Two-mode Dicke model of 2 qubits with a direct dipole coupling

N = 2 qubits with Pauli matrices X, Y, Z couple to two untruncated modes through q = a + a†, q′ = b + b† and y = ΣXᵢ/√N. In units of a's quantum,
H = a†a + 4b†b + 0.75ΣZᵢ + 0.3qy + 0.3q′y − 0.1y².
Enclose the ground energy E over all spin sectors, and ⟨q²⟩.

Bounds and percentage ranges are rounded outwards (lower ends down, upper ends up), and product states' energies are rounded up. Gaps and percentage errors come from the printed numbers.

With |A|² = A†A, a†a = |a − a†|²/4 + q²/4 − 1/2, so the commuting coordinates x = (q, q′, y) have the potential xᵀKx/4, with K = [1, 0, 0.6; 0, 4, 0.6; 0.6, 0.6, −0.4]. The qubits' splitting is Δ = 1.5. If their total spin were an oscillator (Holstein–Primakoff), the squared frequencies would be the eigenvalues of diag(1, 4, 1.5)(K + diag(0, 0, 1.5)), so z³ − 18.65z² + 41.35z − 15.6 = 0 and z ≈ 0.477, 2.02, 16.1. The unrounded roots estimate E as (Σ√z − 6.5)/2 − 1.5 ≈ −1.6840. A product state with ⟨X⟩ = 0, and each mode in its best Gaussian state, gives E ≤ −1.6000. Ritz's method on 9963 permutation-symmetric states about it gives E ≤ −1.6643, a gain of C ≈ 0.0643.

From below, subtract |A|²/4 for one operator A on each mode and each qubit, as if the ground state were a Gaussian in x.
For a: A = (a − a†) + 0.95q − 0.008q′ + 0.264y. Its commutator leaves (0.95 − 1)/2 = −0.025.
For b: A = 2(b − b†) − 0.017q + 1.995q′ + 0.226y. Its commutator leaves (3.99 − 4)/2 = −0.005.
For a qubit: A = −icY + 1.348(X − y/√2) + (0.31q + 0.133q′ + 1.138y)/√2. Its own X has the weight 1.348 + (1.138 − 1.348)/2 = 1.243, so c = 1.5/1.243 ≈ 1.20676 makes the commutator supply 0.75Z. In the sum over the group, Σ(X − y/√N)² = N − y² and its cross terms cancel, so the group costs 2(c² + 1.348²)/4 ≤ 1.6367.
Let W's rows be the linear forms in x that end each A. What is left of K is
K + diag(0, 0, 1.348²) − WᵀW = [0.001111, 0.000285, 0.000262; 0.000285, 0.002222, −0.000112; 0.000262, −0.000112, 0.001288].
That is positive semidefinite, with the nonzero pivots 0.0011, 0.0021, 0.0012, so E ≥ −0.025 − 0.005 − 1.6367 = −1.6667.

With more digits, and with parts of W left out:
restriction | lower bound | gap/C | time
no x in the modes' A (adiabatic) | −4.104 | 38 | 10 ms
W diagonal | −2.290 | 9.7 | 10 ms
no q or q′ in the qubits' A | −1.728 | 0.99 | 10 ms
no y in the modes' A | −1.743 | 1.2 | 10 ms
no restriction | −1.6655 | 0.019 | 10 ms
The oscillator estimate is too low by 28% to 31% of C.

Re-optimized squares give H + 0.05q² ≥ −1.6119 and H − 0.05q² ≥ −1.7269. Subtracting E ≤ −1.6643 and dividing shows 1.048 ≤ ⟨q²⟩ ≤ 1.252 in the ground state, where a's vacuum has 1.

With one thing changed, and C taken afresh in each row:
change | product state's ⟨X⟩ | its energy | oscillator estimate | E | gap/C
mode–qubit couplings × 0.25 | 0 | −1.600000 | −1.611888 | [−1.606960, −1.606948] | 0.0017
× 0.5 | 0 | −1.600000 | −1.624742 | [−1.618035, −1.617954] | 0.0045
× 0.75 | 0 | −1.60000 | −1.64770 | [−1.63716, −1.63681] | 0.0095
× 1.5 | 0 | −1.6000 | −1.8583 | [−1.7589, −1.7515] | 0.049
× 2 | 0.661 | −1.662 | unstable | [−1.935, −1.900] | 0.15
each N × 4 | 0 | −6.10000 | −6.18400 | [−6.17812, −6.17739] | 0.0094
each N × 20 | 0 | −30.10000 | −30.18400 | [−30.18273, −30.18250] | 0.0028